A lower bound worked in full for HNNC, (3e, 3o)

The model geometry is planar Cs, with these bond lengths in Å: N1–N2 1.28; C–N2 1.19; N1–H 1.00. Angles: N1–N2–C 180°, H–N1–N2 112°. H is the Coulomb Hamiltonian of 3 electrons in the 3 natural orbitals of a ²A″ CASSCF/cc-pVDZ solution, with 9 inner orbitals (9 a′) kept full.

Orbitals (Cs labels; main atomic weights):
1 (a″): π(N1–N2, C–N2); N2 2p 64%, C 2p 22%
2 (a″): mixed π; N1 2p 77%, C 2p 20%
3 (a″): π*(C–N2); C 2p 56%, N2 2p 34%

With E_pq = Σ_σ a†_pσ a_qσ, and leaving out the constant energy of the nuclei and inner orbitals, H = Σ h_pq E_pq + ½ Σ (pq|rs)(E_pq E_rs − δ_qr E_ps). The integrals below, rounded to whole millihartrees (mEh), define this finite model, whose lower bounds say nothing about the continuum. Those not related to them by permutation symmetry are zero.
h₁₁ = −1456, h₂₂ = −1145, h₃₃ = −865, h₁₂ = −52, h₁₃ = −155, h₂₃ = 50
(11|11) = 521, (22|22) = 527, (33|33) = 521, (11|22) = 384, (11|33) = 495, (22|33) = 367
(12|12) = 85, (13|13) = 122, (23|23) = 82
(11|12) = −35, (11|13) = 104, (11|23) = −10, (12|13) = 2, (12|22) = 90, (12|23) = −71, (12|33) = −58, (13|22) = 7, (13|23) = −40, (13|33) = 59, (22|23) = −93, (23|33) = 28

Enclose its lowest doublet energy E by a trial state and a certificate short enough to check.

Energy bounds are rounded outwards (lower ones down, upper ones up), and floors on eigenvalues and the certificate's constant are rounded down. Gaps come from the printed energies.

The determinant Φ with occupations |210⟩ has E₀ = 2h₁₁ + h₂₂ + (11|11) + 2(11|22) − (12|12) = −2853. These orthogonal functions have its spin:
E₃₁²Φ/2, with coupling to Φ (13|13) = 122, lies −2h₁₁ + 2h₃₃ − (11|11) + (33|33) − 2(11|22) + 2(22|33) + (12|12) − (23|23) = 1151 above it
E₃₂E₂₁Φ, with squared norm 2 and coupling to Φ h₁₃ + (11|13) + (12|23) + (13|22) = −115
E₃₁E₃₂Φ, with coupling to Φ (13|23) = −40
On Φ and these, H − E₀ has the lower triangle [0; 122, 1151; −115, 53, 1223; −40, 128, 134, 1056]. The coefficients 1, −0.11, 0.09, 0.04 give E ≤ −2853 − 26.428/1.0299 ≤ −2878.66. Full CI, which is numerically exact, gives E ≤ −2882.195, so the correlation energy E₀ − E is 29.195 mEh.

On 3 electrons, H is a sum over pairs of K = (h + h′)/2 + v, where h and h′ act on the pair's two electrons and v is their repulsion. A doublet has on average 1.5 singlet and 1.5 triplet pairs. Each costs at least K's lowest eigenvalue for its spin (the D condition). The normalized pair 11 has 2×(−1456)/2 + 521 = −935.0, and 12 has (−1456 − 1145)/2 + 384 ± 85. Here are K's blocks, as rounded lower triangles, each with a floor on its eigenvalues that was proved by exact elimination.
Singlet 11, 12, 13, 22, 23, 33: [−935.0; −86.3, −831.5; 37.5, 17.0, −543.5; 85.0, 90.5, −100.4, −618.0; 2.8, −141.5, −124.0, −96.2, −556.0; 122.0, −56.6, −26.2, 82.0, 75.0, −344.0] ≥ −1034.6
Triplet 12, 13, 23: [−1001.5; 13.0, −787.5; −0.5, −44.0, −720.0] ≥ −1002.4
So E ≥ −1.5×1034.6 − 1.5×1002.4 = −3055.5, a gap of 594% of the correlation energy.

Holes give the Q condition. The full shell has the Fock elements F₁₁ = −1456 + 521 + 2×384 − 85 + 2×495 − 122 = 616, F₂₂ = −1145 + 527 + 2×384 − 85 + 2×367 − 82 = 717, F₃₃ = −865 + 521 + 2×495 − 122 + 2×367 − 82 = 1176, F₁₂ = −73, F₁₃ = 93 and F₂₃ = −37, and the energy tr(h + F) = −957. Its 3 holes have −F for h and the same repulsion, and form 1.5 singlet and 1.5 triplet pairs.
Singlet 11, 12, 13, 22, 23, 33: [−95.0; 2.1, −197.5; 81.3, 10.5, −279.0; 85.0, 178.9, −100.4, −190.0; 2.8, −110.5, −61.5, −105.4, −497.5; 122.0, −56.6, 17.7, 82.0, 65.8, −655.0] ≥ −728.4
Triplet 12, 13, 23: [−367.5; 6.5, −523.0; −31.5, 18.5, −661.5] ≥ −667.4
So E ≥ −957 − 1.5×728.4 − 1.5×667.4 = −3050.7, a gap of 577%.

Subtracting squares first does better. Let γ_pq = ⟨E_pq⟩ and Γ_pq,rs = Σ_στ ⟨a†_pσ a†_qτ a_sτ a_rσ⟩ = Γ_qp,sr = Γ_rs,pq in a real state, so that ⟨H⟩ = Σ h_pq γ_pq + ½ Σ (pr|qs) Γ_pq,rs. ‖B‖² is ⟨B†B⟩ summed over any spin components, P†_pq = a†_p↑a†_q↓ + a†_q↑a†_p↓ (one term if p = q), and σ_pq = a†_p σ a_q with Pauli's matrices.
s₁ = ‖P†₂₂ + 0.36P†₁₂ + 0.24P†₁₁ − 0.07P†₂₃‖² = 1.3266 − 0.1872γ₁₁ − 1.1345γ₂₂ − 0.0049γ₃₃ − 0.8928γ₁₂ + 0.0504γ₁₃ + 0.14γ₂₃ + 0.0288Γ₁₁,₁₁ + 0.1296Γ₁₂,₁₂ + 0.1296Γ₁₂,₂₁ + 0.5Γ₂₂,₂₂ + 0.0049Γ₂₃,₂₃ + 0.0049Γ₂₃,₃₂ + 0.1728Γ₁₁,₁₂ + 0.24Γ₁₁,₂₂ − 0.0336Γ₁₁,₂₃ + 0.72Γ₁₂,₂₂ − 0.0504Γ₁₂,₂₃ − 0.0504Γ₁₂,₃₂ − 0.14Γ₂₂,₂₃
s₂ = ‖P†₁₂ − 0.52P†₁₁ − 0.18P†₂₃ − 0.12P†₃₃‖² = 2.3496 − 1.2704γ₁₁ − 1.0324γ₂₂ − 0.0468γ₃₃ + 1.04γ₁₂ + 0.36γ₁₃ − 0.0432γ₂₃ + 0.1352Γ₁₁,₁₁ + Γ₁₂,₁₂ + Γ₁₂,₂₁ + 0.0324Γ₂₃,₂₃ + 0.0324Γ₂₃,₃₂ + 0.0072Γ₃₃,₃₃ − 1.04Γ₁₁,₁₂ + 0.1872Γ₁₁,₂₃ + 0.0624Γ₁₁,₃₃ − 0.36Γ₁₂,₂₃ − 0.36Γ₁₂,₃₂ − 0.24Γ₁₂,₃₃ + 0.0432Γ₂₃,₃₃
s₃ = ‖P†₁₃ + 0.42P†₁₁ + 0.07P†₃₃ − 0.06P†₁₂‖² = 2.1885 − 1.18γ₁₁ − 0.0036γ₂₂ − 1.0049γ₃₃ + 0.0504γ₁₂ − 0.98γ₁₃ + 0.12γ₂₃ + 0.0882Γ₁₁,₁₁ + 0.0036Γ₁₂,₁₂ + 0.0036Γ₁₂,₂₁ + Γ₁₃,₁₃ + Γ₁₃,₃₁ + 0.00245Γ₃₃,₃₃ − 0.0504Γ₁₁,₁₂ + 0.84Γ₁₁,₁₃ + 0.0294Γ₁₁,₃₃ − 0.12Γ₁₂,₁₃ − 0.12Γ₁₂,₃₁ − 0.0084Γ₁₂,₃₃ + 0.14Γ₁₃,₃₃
s₄ = ‖σ₁₃ − 0.13σ₃₁ + 0.12σ₂₂ + 0.05σ₃₂‖² = 0.0507γ₁₁ + 0.0507γ₂₂ + 3γ₃₃ − 0.039γ₁₂ − 2.0338Γ₁₃,₁₃ − 1.0169Γ₁₃,₃₁ − 0.0432Γ₂₂,₂₂ − 0.005Γ₂₃,₂₃ − 0.0025Γ₂₃,₃₂ + 0.78Γ₁₁,₃₃ − 0.4176Γ₁₂,₂₃ − 0.2088Γ₁₂,₃₂ − 0.3Γ₁₂,₃₃ + 0.026Γ₁₃,₂₃ + 0.013Γ₁₃,₃₂ − 0.036Γ₂₂,₂₃

In ⟨H⟩ − 287.5s₁ − 71.5s₂ − 99s₃ − 131.1s₄, these coefficients change:
constant: −1.3266×287.5 − 2.3496×71.5 − 2.1885×99 ≥ −766.06
γ₁₁: −1456 + 0.1872×287.5 + 1.2704×71.5 + 1.18×99 − 0.0507×131.1 ≈ −1201.17
γ₂₂: −1145 + 1.1345×287.5 + 1.0324×71.5 + 0.0036×99 − 0.0507×131.1 ≈ −751.31
γ₃₃: −865 + 0.0049×287.5 + 0.0468×71.5 + 1.0049×99 − 3×131.1 ≈ −1154.06
γ₁₂: −104 + 0.8928×287.5 − 1.04×71.5 − 0.0504×99 + 0.039×131.1 ≈ 78.44
γ₁₃: −310 − 0.0504×287.5 − 0.36×71.5 + 0.98×99 = −253.21
γ₂₃: 100 − 0.14×287.5 + 0.0432×71.5 − 0.12×99 ≈ 50.96
Γ₁₁,₁₁: 260.5 − 0.0288×287.5 − 0.1352×71.5 − 0.0882×99 ≈ 233.82
Γ₁₂,₁₂: 384 − 0.1296×287.5 − 71.5 − 0.0036×99 ≈ 274.88
Γ₁₂,₂₁: 85 − 0.1296×287.5 − 71.5 − 0.0036×99 ≈ −24.12
Γ₁₃,₁₃: 495 − 99 + 2.0338×131.1 ≈ 662.63
Γ₁₃,₃₁: 122 − 99 + 1.0169×131.1 ≈ 156.32
Γ₂₂,₂₂: 263.5 − 0.5×287.5 + 0.0432×131.1 ≈ 125.41
Γ₂₃,₂₃: 367 − 0.0049×287.5 − 0.0324×71.5 + 0.005×131.1 ≈ 363.93
Γ₂₃,₃₂: 82 − 0.0049×287.5 − 0.0324×71.5 + 0.0025×131.1 ≈ 78.6
Γ₃₃,₃₃: 260.5 − 0.0072×71.5 − 0.00245×99 ≈ 259.74
Γ₁₁,₁₂: −70 − 0.1728×287.5 + 1.04×71.5 + 0.0504×99 ≈ −40.33
Γ₁₁,₁₃: 208 − 0.84×99 = 124.84
Γ₁₁,₂₂: 85 − 0.24×287.5 = 16
Γ₁₁,₂₃: 4 + 0.0336×287.5 − 0.1872×71.5 ≈ 0.28
Γ₁₁,₃₃: 122 − 0.0624×71.5 − 0.0294×99 − 0.78×131.1 ≈ 12.37
Γ₁₂,₁₃: −20 + 0.12×99 = −8.12
Γ₁₂,₂₂: 180 − 0.72×287.5 = −27
Γ₁₂,₂₃: −142 + 0.0504×287.5 + 0.36×71.5 + 0.4176×131.1 ≈ −47.02
Γ₁₂,₃₁: 4 + 0.12×99 = 15.88
Γ₁₂,₃₂: 14 + 0.0504×287.5 + 0.36×71.5 + 0.2088×131.1 ≈ 81.6
Γ₁₂,₃₃: −80 + 0.24×71.5 + 0.0084×99 + 0.3×131.1 ≈ −22.68
Γ₁₃,₂₃: −116 − 0.026×131.1 ≈ −119.41
Γ₁₃,₃₂: −80 − 0.013×131.1 ≈ −81.7
Γ₁₃,₃₃: 118 − 0.14×99 = 104.14
Γ₂₂,₂₃: −186 + 0.14×287.5 + 0.036×131.1 ≈ −141.03
Γ₂₃,₃₃: 56 − 0.0432×71.5 ≈ 52.91
Sharing each, unrounded, among its equal moments gives new integrals, and a new K.
Singlet 11, 12, 13, 22, 23, 33: [−733.53; −0.78, −725.47; −1.25, 16.62, −358.67; 16.00, 8.64, −100.41, −500.48; 0.19, −46.01, −80.95, −81.71, −510.15; 12.37, −16.04, −15.89, 82.00, 55.43, −634.57] ≥ −735.32
Triplet 12, 13, 23: [−677.24; 0.74, −671.30; −1.01, 0.76, −667.35] ≥ −677.46
So E ≥ −766.06 − 1.5×735.32 − 1.5×677.46 = −2885.23, a gap of 10%, and with the short trial state −2885.23 ≤ E ≤ −2878.66.

What each square buys, with the weights optimized afresh each time:
square | E ≥ with those up to it | E ≥ with all but it
s₁ | −2992.0 | −3020.9
s₂ | −2905.2 | −2952.9
s₃ | −2895.9 | −2904.7
s₄ | −2885.2 | −2895.9

A semidefinite program over all squares of aa, a†a† and a†a (DQG) certifies −2883.911 (a gap of 5.9%, in 0.04 s). Adding T1 and T2′, the sums of two squares of cubic operators whose three-electron terms cancel, gives −2882.196 (exact but for rounding).